A one-dimensional mixture of two Bose gases and one Fermi gas with contact repulsion

Spinless particles fill an infinite line, with ħ = 1, total density 1 and pair potentials λc δ(x − x′). We bound the ground-state energy per particle, E, at λ = 0.02, 0.2, 0.5 and 10.

Species | Density | Mass | c with A | c with B | c with C
A (boson) | 0.2 | 1 | 3 | 3 | 3
B (boson) | 0.5 | 0.5 | 3 | 4 | 1
C (fermion) | 0.3 | 5 | 3 | 1 | –

Bounds on E and e(γ) are rounded outwards (lower ones down, upper ones up). Gaps come from the printed numbers.

A Lieb–Liniger gas of density n, inverse mass μ and coupling g has the energy density μn³e(γ)/2, with γ = g/(μn). Here e rises from γ at weak coupling to π²/3, and is enclosed from its integral equation, at the unrounded γ. The lowest state of any symmetry is bosonic, so this is a lower bound for any set of species that share μ and g. Split H into such pieces, where the μ's of those that hold a species add to at most its 1/mass, and the g's of those that hold a pair to at most its λc. The pieces' energies add to a lower bound. Like fermions never meet, so their coupling counts as ∞.

λ | Piece | n | μ | g | γ | e(γ) ≥ | Energy
0.02 | ABC | 1 | 0.03 | 0.02 | 0.667 | 0.4640 | 0.00696
0.02 | AB | 0.7 | 0.97 | 0.04 | 0.0589 | 0.05306 | 0.00883
0.02 | B | 0.5 | 1 | 0.02 | 0.0400 | 0.03670 | 0.00229
0.02 | C | 0.3 | 0.17 | ∞ | ∞ | 3.289 | 0.00755
So E ≥ 0.0256. Unused coupling: AC 0.04.
0.2 | ABC | 1 | 0.2 | 0.2 | 1.00 | 0.6391 | 0.06391
0.2 | AB | 0.7 | 0.8 | 0.4 | 0.714 | 0.4906 | 0.06731
0.2 | B | 0.5 | 1 | 0.2 | 0.400 | 0.3029 | 0.01893
So E ≥ 0.1501. Unused coupling: AC 0.4.
0.5 | ABC | 1 | 0.2 | 0.5 | 2.50 | 1.211 | 0.1211
0.5 | AB | 0.7 | 0.8 | 1 | 1.79 | 0.9733 | 0.1335
0.5 | B | 0.5 | 1 | 0.5 | 1.00 | 0.6391 | 0.0399
So E ≥ 0.294. Unused coupling: AC 1.
10 | ABC | 1 | 0.2 | 9.95 | 49.8 | 3.040 | 0.304
10 | AB | 0.7 | 0.8 | 18.9 | 33.8 | 2.933 | 0.402
10 | B | 0.5 | 1 | 11.15 | 22.3 | 2.774 | 0.173
So E ≥ 0.87. Unused coupling: AA 1.15, AB 1.15, AC 20.05, BC 0.05.

From above, a group of species shares one Lieb–Liniger wavefunction, with μ averaged over its particles and g over its pairs. Groups that overlap are independent, and add the mean field λc n n′ for each two of their species. Separate domains divide the line; n is then the density inside one, and its energy is weighted by its share.

λ | Group | Domain (share) | n | μ | g | γ | e(γ) ≤ | Energy
0.02 | AB | 1 (1) | 0.7 | 12/7 | 86/1225 | 0.0585 | 0.05273 | 0.01550
0.02 | C | 1 (1) | 0.3 | 0.2 | ∞ | ∞ | 3.290 | 0.00888
Mean field adds 0.00660, so E ≤ 0.0310.
0.2 | A | 1 (0.21) | 20/21 | 1 | 0.6 | 0.630 | 0.44317 | 0.04020
0.2 | B | 2 (0.79) | 50/79 | 2 | 0.8 | 0.632 | 0.44432 | 0.08899
0.2 | C | 2 (0.79) | 30/79 | 0.2 | ∞ | ∞ | 3.2899 | 0.01423
Mean field adds 0.03797, so E ≤ 0.1814.
0.5 | A | 1 (0.22) | 10/11 | 1 | 1.5 | 1.65 | 0.9220 | 0.0762
0.5 | B | 2 (0.78) | 25/39 | 2 | 2 | 1.56 | 0.8866 | 0.1822
0.5 | C | 2 (0.78) | 5/13 | 0.2 | ∞ | ∞ | 3.290 | 0.0146
Mean field adds 0.0962, so E ≤ 0.370.
10 | A | 1 (0.2) | 1 | 1 | 30 | 30.0 | 2.8934 | 0.2893
10 | B | 2 (0.61) | 50/61 | 2 | 40 | 24.4 | 2.8136 | 0.9452
10 | C | 3 (0.19) | 30/19 | 0.2 | ∞ | ∞ | 3.2899 | 0.2461
So E ≤ 1.49.

Method | λ = 0.02 | λ = 0.2 | λ = 0.5 | λ = 10
E ≥, pieces of one species (0.08 s per λ) | 0.0186 | 0.0814 | 0.148 | 0.39
E ≥, pieces of up to two species (0.05 s) | 0.0248 | 0.1360 | 0.261 | 0.79
E ≥, pieces of up to three species (0.06 s) | 0.0256 | 0.1501 | 0.294 | 0.87
E ≤, all independent | 0.0313 | 0.2075 | 0.464 | 6.70
E ≤, one group | 2.0727 | 2.0727 | 2.073 | 2.08
E ≤, all apart | 0.0667 | 0.2825 | 0.502 | 1.49
E ≤, best grouping | 0.0310 | 0.1814 | 0.370 | 1.49
best gap/upper bound | 17% | 17% | 21% | 42%